How many s, p, d, f and g electrons does Bi¹⁰⁺ have?

The bismuth ion Bi¹⁰⁺ has 73 electrons and a fixed nucleus, with H = Σᵢ(−½∇ᵢ² − 83/rᵢ) + W (continuum, nonrelativistic, atomic units), where W sums 1/rᵢⱼ over 2628 pairs. Let n count the electrons with orbital angular momentum l. Bound ⟨n⟩ in an exact ground state, of energy E.

Bounds are rounded outwards (lower ones down, upper ones up). The gap and percentages come from the printed numbers.

The Hartree–Fock determinant [Xe] 4f¹⁴ 5d⁵ ⁶S gives E ≤ −20067. So for any number t, a lower bound L on H + tn gives, in the ground state, t⟨n⟩ ≥ L − E ≥ L + 20067. Smearing the 73 electrons to Gaussians of width s lowers their repulsion, and their difference from a screening charge (charges q shaped like exp(−r²/a²)) has a positive Coulomb energy. Dropping that square gives Onsager's inequality W ≥ Σᵢu(rᵢ) − D, with u(r) = maxₛ[Σq erf(r/√(a² + s²))/r − 1/(√(2π)s)] and D = ΣΣqq′/√(π(a² + a′²)). That leaves independent electrons, whose lowest levels we add up. At t = 0, (q, a) = (3.6, 0.025), (14.3, 0.092), (32.2, 0.28), (22.6, 0.7) gives D ≤ 7436.17 (the unrounded sum of self-energies near 207, 887, 1477, 291 and cross terms near 609, 465, 131, 1763, 517, 1089). At a few radii, with one term for each Gaussian and the smeared electron's self-energy last, adding the terms as rounded:

r | best s | u(r) | screened charge 83 − ru
0.01 | 0.013 | 138 + 173 + 130 + 36 − 31 = 446 | 78.5
0.03 | 0.018 | 100 + 166 + 129 + 36 − 22 = 409 | 70.7
0.1 | 0.037 | 35.9 + 121.0 + 123.5 + 36.1 − 10.8 = 305.7 | 52.4
0.3 | 0.087 | 12.0 + 47.6 + 91.5 + 34.1 − 4.6 = 180.6 | 28.8
1 | 0.32 | 3.60 + 14.30 + 32.17 + 21.11 − 1.25 = 69.93 | 13.1
3 | 1.2 | 1.20 + 4.76 + 10.73 + 7.52 − 0.33 = 23.88 | 11.4

Lower bounds on the filled levels of −½∇² − 83/r + u are 1s² −3012.82, 2s² −519.83, 2p⁶ −502.93, 3s² −131.44, 3p⁶ −122.97, 3d¹⁰ −106.75, 4s² −35.50, 4p⁶ −31.67, 4d¹⁰ −24.45, 4f¹⁴ −14.54, 5s² −11.40, 5p⁶ −9.97, 5d⁵ −7.48, so E ≥ −12980.18 − 7436.17 ≥ −20417. That gap, 350 or 1.7% of the upper bound's size, gets divided by t, so t can't be small, while a large t distorts the atom.

The term tn shifts every level of one l by t, so t > 0 bounds the count from below and t < 0 from above. Each time the screening is refitted and the levels are refilled. An l that the determinant leaves empty is only lowered. The table has the best t tried from a round series, and, if that gives information, a smaller and a larger one.

l | t | L | count
s | 200 | −19295 | ≥ 3.8
s | 500 | −18095 | ≥ 3.9
s | 1000 | −17039 | ≥ 3.0
s | −15 | −20639 | ≤ 38.2
s | −30 | −20980 | ≤ 30.5
s | −70 | −22365 | ≤ 32.9
p | 50 | −19626 | ≥ 8.8
p | 100 | −19026 | ≥ 10.4
p | 200 | −18253 | ≥ 9.0
p | −15 | −20850 | ≤ 52.2
p | −30 | −21411 | ≤ 44.8
p | −70 | −23380 | ≤ 47.4
d | 50 | −19675 | ≥ 7.8
d | 100 | −19175 | ≥ 8.9
d | 200 | −18917 | ≥ 5.7
d | −20 | −21077 | ≤ 50.5
d | −50 | −22465 | ≤ 48.0
d | −100 | −25192 | ≤ 51.3
f | 3000 | −20226 | ≥ −0.1 (no information)
f | −15 | −20760 | ≤ 46.2
f | −30 | −21198 | ≤ 37.7
f | −70 | −22888 | ≤ 40.3
g | −15 | −20516 | ≤ 30.0
g | −30 | −20838 | ≤ 25.7
g | −70 | −22315 | ≤ 32.2

With the s levels lowered by 30, (q, a) = (4.5, 0.028), (17.8, 0.11), (34.2, 0.34), (13.6, 2.9) gives D ≤ 6360.70 and, per electron, the lower bounds 1s² −3061.19, 2s² −568.36, 2p⁶ −521.34, 3s² −179.35, 3p⁶ −140.86, 3d¹⁰ −124.77, 4s² −81.40, 5s² −53.13, 4p⁶ −47.56, 6s² −42.33, 4d¹⁰ −40.42, 7s² −37.13, 8s² −34.40, 9s² −32.92, 10s² −32.08, 11s² −31.57, 12s² −31.23, 13s² −30.99, 14s² −30.82, 4f⁷ −30.71, so H + tn ≥ −14619.23 − 6360.70 ≥ −20980. Compared with t = 0, the filling has 2 more in 6s, 2 more in 7s, 2 more in 8s, 2 more in 9s, 2 more in 10s, 2 more in 11s, 2 more in 12s, 2 more in 13s and 2 more in 14s, with 7 fewer in 4f, 6 fewer in 5p and 5 fewer in 5d. Hence the s count is ≤ (−20980 + 20067)/(−30) ≤ 30.5.

With the d levels raised by 100, (q, a) = (3.3, 0.024), (11.4, 0.082), (28, 0.23), (29.7, 0.75) gives D ≤ 6915.05 and, per electron, the lower bounds 1s² −3023.79, 2s² −530.59, 2p⁶ −513.80, 3s² −140.85, 3p⁶ −132.51, 4s² −42.70, 4p⁶ −38.87, 4f¹⁴ −21.88, 3d¹⁰ −16.60, 5s² −14.28, 5p⁶ −12.68, 5f¹⁴ −6.35, 6s −6.17, so H + tn ≥ −12258.97 − 6915.05 ≥ −19175. Compared with t = 0, the filling has 14 more in 5f and 1 more in 6s, with 10 fewer in 4d and 5 fewer in 5d. Hence the d count is ≥ (−19175 + 20067)/100 ≥ 8.9.

With the f levels lowered by 30, (q, a) = (4.1, 0.027), (14.7, 0.1), (30.4, 0.28), (22.5, 0.98) gives D ≤ 6728.09 and, per electron, the lower bounds 1s² −3028.46, 2s² −533.91, 2p⁶ −517.21, 3s² −143.56, 3p⁶ −135.18, 3d¹⁰ −119.26, 4f¹⁴ −54.52, 4s² −45.35, 4p⁶ −41.51, 5f¹⁴ −38.48, 4d⁹ −34.35, so H + tn ≥ −14469.71 − 6728.09 ≥ −21198. Compared with t = 0, the filling has 14 more in 5f, with 1 fewer in 4d, 2 fewer in 5s, 6 fewer in 5p and 5 fewer in 5d. Hence the f count is ≤ (−21198 + 20067)/(−30) ≤ 37.7.

Taking the best rows, and that each count lies between 0 and 73:

l | determinant | certified
s | 2 + 2 + 2 + 2 + 2 | 3.9 to 30.5
p | 6 + 6 + 6 + 6 | 10.4 to 44.8
d | 10 + 10 + 5 | 8.9 to 48.0
f | 14 | 0.0 to 37.7
g | 0 | 0.0 to 25.7

The lower bounds account for 23.2 of the 73 electrons, or 32%. The table shows a positive mean count for s, p and d, and leaves that open for f and g.